Completing the square for He₄H⁸⁺ as a piece of the face-centred cubic lattice

Nuclei 1–5, of charges 2, 2, 1, 2, 2, are fixed at (0,0,1), (0,1,0), (1,1,1), (1,2,2) and (2,2,1), in units of 0.8/√2. An electron in ℝ³, at distances r₁, …, r₅ from them, has H = −½Δ − 2/r₁ − 2/r₂ − 1/r₃ − 2/r₄ − 2/r₅ in atomic units. We bound its ground energy E from below by an inequality that holds point by point.

Bounds are rounded outwards (lower ones down, upper ones up). Gaps, and the percentages of them closed, come from the printed numbers.

For any real vector field F, ‖∇ψ + Fψ‖² ≥ 0 shows that E is at least the infimum of W = V + ½div F − ½|F|², V being H's potential. With unit vectors uᵢ pointing away from the nuclei, div uᵢ = 2/rᵢ. So F = 2u₁ + 2u₂ + u₃ + 2u₄ + 2u₅ cancels V exactly, but reaches |F| = 9 far away and proves only E ≥ −40.5.

The point group C₂ makes the sites within {1,5} and {2,4} equivalent. The distances are
site | to 1 | to 2 | to 3 | to 4 | to 5
1 | 0 | 0.8 | 0.8 | 1.39 | 1.6
2 | 0.8 | 0 | 0.8 | 1.39 | 1.39
3 | 0.8 | 0.8 | 0 | 0.8 | 0.8

Keep those cusps but let F = Σ fᵢuᵢ weaken with tᵢ = rᵢ/(rᵢ + 0.8). Then V + ½div F = Σ [(fᵢ − Zᵢ)/rᵢ + ½uᵢ·∇fᵢ], Zᵢ being the charges. Tuning the coefficients, and then searching among round ones nearby, gives
f₁ = 2 − 3t₁ − 4t₁² + 1.5t₁t₂ + 0.5t₁t₃ + 0.5t₁t₄ + 1.5t₁t₅,
f₂ = 2 − 3t₂ − 4t₂² + 2t₂t₁ + 1.5t₂t₃ + t₂t₄ + 1.5t₂t₅,
f₃ = 1 − 3t₃ − 1.5t₃² + 1.5t₃(t₁+t₅) + 2.5t₃(t₂+t₄),
and the others by symmetry. Far away every t is 1, so Σ fᵢ = 2×(−1) + 2×1 + 4.5 = 4.5 and W = −10.125. At some nearer points, in floating point, with W from the two rounded columns before it:
point | all tᵢ | all fᵢ | V + ½div F | ½F² | W
centroid | 0.50 0.48 0.17 0.48 0.50 | 0.37 0.84 1.11 0.84 0.37 | −9.821 | 0.247 | −10.068
midway 1–2 | 0.33 0.33 0.46 0.62 0.64 | 1.23 1.54 1.07 0.33 −0.40 | −8.609 | 0.506 | −9.115
midway 2–3 | 0.46 0.33 0.33 0.57 0.57 | 0.58 1.51 1.10 0.51 0.07 | −9.486 | 0.143 | −9.629
midway 1–3 | 0.33 0.46 0.33 0.57 0.60 | 1.24 0.97 1.16 0.51 −0.19 | −9.294 | 0.425 | −9.719
midway 1–4 | 0.46 0.53 0.33 0.46 0.57 | 0.70 0.75 1.18 1.07 0.03 | −8.670 | 1.332 | −10.002
At a nucleus W stays finite, but can depend on the direction of approach: −9.42 ± 0.91 at 1, −8.59 ± 0.46 at 2 and −9.64 ± 0.16 at 3. The lowest value that a search finds is −10.434, at the distances 0.86, 0.99, 0.31, 0.99, 0.86 from the nuclei. Points prove nothing between them, so interval arithmetic covers space, up to symmetry, with about 100000 boxes, and proves W ≥ −10.44 in all of them and beyond. Hence E ≥ −10.44.

W is concave in the coefficients, so tuning them is a convex problem. The proved floors below come from unrounded coefficients, tuned with a penalty on their size and a margin far away to spare boxes; the last column is the optimum without those, on sample points and uncertified. If ten million boxes give no proof, the penalty is raised, and the table counts only the last try. Gaps are measured from the top of −9.925 ≤ E ≤ −9.906, which 11 Sturmian shells give in 3.2 s.
terms in fᵢ | coefficients | E ≥ | gap/(−E) | boxes | time | optimum
tᵢ | 3 | −15.3 | 54% | 4000 | 0.4 s | −15.2
up to tᵢ² | 6 | −13 | 31% | 40000 | 0.6 s | −12.9
up to tᵢ⁴ | 12 | −11.4 | 15% | 60000 | 0.6 s | −11.3
up to tᵢ², tᵢtⱼ | 16 | −10.23 | 3.3% | 600000 | 3.1 s | −10.21
up to tᵢ³, tᵢtⱼ | 19 | −10.17 | 2.7% | 1000000 | 6.2 s | −10.15
up to tᵢ⁴, tᵢtⱼ, tᵢ²tⱼ, tᵢtⱼ² | 42 | −10.05 | 1.5% | 7000000 | 33 s | −10.03

From the optimum −12.9, two more powers of tᵢ close 53% of the gap, and the products tᵢtⱼ instead close 90%. Leaving out one product and its symmetric partners lowers the optimum −10.21 to −10.35 for t₁t₂ (0.8 apart), −10.33 for t₂t₃ (0.8 apart), −10.31 for t₁t₃ (0.8 apart) and −10.28 for t₁t₄ (1.39 apart), but widens the fourth row's optimal gap by under a fifth for t₁t₅ (1.6 apart) or t₂t₄ (1.39 apart).